Closed-walk bounds for the Γ-matrix Kitaev model on a partly triangle-decorated hyperhoneycomb lattice, K = (3, 1, 2)

Spins 3/2, each with five anticommuting Hermitian matrices Γ that square to 1, sit on the infinite hyperhoneycomb lattice with an extra site joined to both ends of each bond of one kind. Its 3D cell has eight sites (A1 to A4, B1 to B4), and A4(0,0,1) is A4 shifted by (0,0,1) cells. Each cell's 14 bonds form three symmetry classes:
class 1, K₁ = 3: A1–A2, A3–A4(0,0,1) (original bonds, making dimers)
class 2, K₂ = 1: A1–A4, A1–A4(0,1,0), A2–A3, A2–A3(−1,0,0) (original bonds, making chains)
class 3, K₃ = 2: A1–B1, A1–B2, A2–B3, A2–B4(−1,0,0), A3–B3, A3–B4, A4–B1(0,−1,0), A4–B2 (making chains)
A site uses a different Γ for each of its bonds in H = Σ K ΓᵢΓⱼ. Bound the ground-state energy per site, e, without assuming a flux sector.

Bounds are rounded outwards (lower ones down, upper ones up). Gaps come from the printed bounds.

Kitaev's mapping turns H into free Majorana fermions with conserved bond signs uᵢⱼ = −uⱼᵢ = ±1. For the best signs, e = −⟨|ε|⟩/2, averaged over the eigenvalues ε of Mᵢⱼ = iKuᵢⱼ. Row sums show |ε| ≤ 9. The moments μₙ = ⟨εⁿ⟩ count closed walks, and odd loops cancel against their reverses. Let w₁ be the mean product of iu around these loops, from −1 (π flux) to 1:
w₁: A1–A2–A3–A4(0,0,1)–A1(0,0,1)–A4(0,1,1)–A3(0,1,0)–A2(0,1,0)–A1(0,1,0)–A4(0,1,0), four decagons a cell
With ΣK² = 19 at A1 and 8 at B1,
  μ₂ = 27/2
  μ₄ = 703/2
  μ₆ = 21183/2
  μ₈ = 682367/2
  μ₁₀ = 22895087/2 + 810w₁
  μ₁₂ = 789928351/2 + 143856w₁ + 233766v
where −1 ≤ v ≤ 1 averages the 62 further loops a cell that 12 steps can trace.

Cauchy–Schwarz gives e ≥ −√μ₂/2 ≥ −1.8372. An even polynomial that touches t = |ε| from above at 2 and 11/2 uses more:
  130196 + 46533t² − 1272t⁴ + 16t⁶ − 148500t = (t − 2)²(2t − 11)²(269 + 60t + 4t²) ≥ 0.
Averaging gives 148500⟨|ε|⟩ ≤ 961495/2 for any flux. So e ≥ −192299/118800 > −1.6187.

For a trial sector, take u = 1 along each bond as listed, but −1 on A1–A4(0,1,0), A2–A3, A2(0,0,1)–B4(−1,0,1) and A4(0,0,1)–B2(0,0,1), repeated by (1,1,−2), (1,0,0) and (0,1,0). Then w₁ = −1, and this sector has μ₄ = 703/2 and μ₆ = 21183/2. Hölder's inequality gives e ≤ −√(μ₂³/μ₄)/2 ≤ −1.3228, and polynomials under |ε| of degree 8, 12, 16 and 32 give −1.4405, −1.4853, −1.5077 and −1.5287. An uncertified band sum is −1.5385.

Any even polynomial above |ε| on [0, 9] bounds e from below once every loop is given its worst flux. A linear program picks one of each degree, and Sturm's theorem checks it. The last two columns describe the uncertified optimum, and like the gap they use the loop relations.
degree | loop types | e ≥ | with loop relations | relative gap to −1.5287 | touches at t | w₁
2 | 0 | −1.8372 | −1.8372 | 20% | 3.7 | –
4 | 0 | −1.7596 | −1.7596 | 15% | 3.3, 9.0 | –
6 | 0 | −1.6184 | −1.6184 | 5.9% | 1.9, 5.6 | –
8 | 0 | −1.6077 | −1.6077 | 5.2% | 1.8, 5.4, 9.0 | –
10 | 1 | −1.5765 | −1.5765 | 3.1% | 1.4, 4.3, 6.0 | 1
12 | 8 | −1.5740 | −1.5740 | 3.0% | 1.3, 4.2, 5.9, 9.0 | 1
14 | 23 | −1.5655 | −1.5655 | 2.4% | 1.2, 3.7, 5.5, 6.3 | 1
16 | 79 | −1.5646 | −1.5644 | 2.3% | 1.1, 3.6, 5.3, 6.2, 9.0 | 1
The 554 loop relations at degree 16 are among the linear inequalities that follow when two loops' signs fix that of a third.

The best lower bound is the table's entry for degree 16 with loop relations, from a separate polynomial that isn't printed. So −1.5644 ≤ e ≤ −1.5287. The 0.0357 between the bounds is too wide for this energy argument to fix the sign of w₁.